Ising tetrahedron of four spins with a staggered mode

With Pauli matrices X, Y, Z, and no cut-off on the quanta, whose energy is the unit,
H = h + a†a + gV(a + a†), g = 0.2,
h = 0.25(X₁ + X₂ + X₃ + X₄) + Z₁Z₂ + Z₁Z₃ + Z₁Z₄ + Z₂Z₃ + Z₂Z₄ + Z₃Z₄,
V = Z₁ − Z₂ − Z₃ − Z₄.
Enclose the lowest energy E.

Bounds are rounded outwards (lower ones down, upper ones up). Gaps come from the printed numbers.

h has the lowest level −2.3266. With |A|² = A†A, dropping |a + gV|² leaves h − 0.04V² ≥ −2.492, where
V² = 4 − 2(Z₁Z₂ + Z₁Z₃ + Z₁Z₄ − Z₂Z₃ − Z₂Z₄ − Z₃Z₄).
The bound ignores the commutators
C = [h, V] = −0.5i(Y₁ − Y₂ − Y₃ − Y₄),
D = [V, C] = −X₁ − X₂ − X₃ − X₄,
C†C = 1 − 0.5(Y₁Y₂ + Y₁Y₃ + Y₁Y₄ − Y₂Y₃ − Y₂Y₄ − Y₃Y₄).

Eigenstates have ⟨[H, Va]⟩ = ⟨(C − V)a − gV²⟩ = 0. Adding cg times this and its adjoint turns the square into |a + g(1 − c)V − gcC|², and leaves h − g²[(1 + c²)V² − c(1 − c)D + c²C†C]. Its lowest level, a lower bound on E for any c, is at least −2.488 at c = 0.05, −2.486 at 0.1, −2.485 at 0.15, −2.485 at 0.2 and −2.488 at 0.25 (near the best of eleven values tried, 10 ms in all). For c = 0.15 the operator is
h − 0.0409V² + 0.0051D − 0.0009C†C = −0.1645 + 0.2449(X₁ + X₂ + X₃ + X₄) + 0.00045(Y₁Y₂ + Y₁Y₃ + Y₁Y₄ − Y₂Y₃ − Y₂Y₄ − Y₃Y₄) + 1.0818(Z₁Z₂ + Z₁Z₃ + Z₁Z₄) + 0.9182(Z₂Z₃ + Z₂Z₄ + Z₃Z₄).

The adiabatic bound works with the coordinate q = (a + a†)/2 instead. The zero-point energy of an oscillator of frequency κ gives a†a ≥ (1 − κ²)q² − (1 − κ)/2, and what is left can be minimized at each q. The lowest level of h + 0.4qV is concave in q, so it lies above its chords, and its slope is at most 1.6 in size. At q = 0, ±0.2, …, ±1 it is at least −2.327, −2.412, −2.557, −2.713, −2.875, −3.04. With κ = 0.6 the worst piece is −2.227 − 0.81q + 0.64q² − 0.2, at q ≈ 0.633, so E ≥ −2.684. A finer and wider grid gives −2.683 at κ = 0.6, and a coherent state at q = 0.4 gives E ≤ −2.396.

Ritz gives −2.445 with 1 quantum, −2.4606 with 2 and −2.4622835 with 4. From below, E ≥ x if every 16×16 pivot Fₙ = h + n − x − (n + 1)g²VFₙ₊₁⁻¹V is positive, where a completed square shows Fₙ ≥ n/2 for large n. With that and Ritz at 15 quanta, E is in [−2.4622916, −2.4622915] (60 ms). Relative to the shift from h's level (≈ 0.136) the gaps are 22% (square), 17% (commutator) and 162% (adiabatic).

uncertified means | h | V² | D | C†C
lowest level at c = 0 | −2.32 | 4.26 | 2.34 | 0.94
at c = 0.15 | −2.32 | 4.26 | 2.31 | 0.94
Ritz state, with ⟨a†a⟩ ≈ 0.12 | −2.30 | 4.24 | 2.17 | 1.16

As g varies, with the lower bounds on the left:
g | square | commutator (c) | adiabatic (κ) | E | coherent state
0.05 | −2.337 | −2.337 (0.15) | −2.367 (0.93) | [−2.335, −2.334] | −2.326
0.1 | −2.367 | −2.366 (0.15) | −2.455 (0.82) | [−2.360, −2.359] | −2.326
0.15 | −2.418 | −2.414 (0.15) | −2.562 (0.7) | [−2.402, −2.401] | −2.340
0.2 | −2.492 | −2.485 (0.15) | −2.683 (0.6) | [−2.463, −2.462] | −2.396
0.3 | −2.719 | −2.703 (0.15) | −2.972 (0.4) | [−2.656, −2.655] | −2.596
0.4 | −3.148 | −3.126 (0.1) | −3.382 (0.2) | [−3.034, −3.033] | −2.938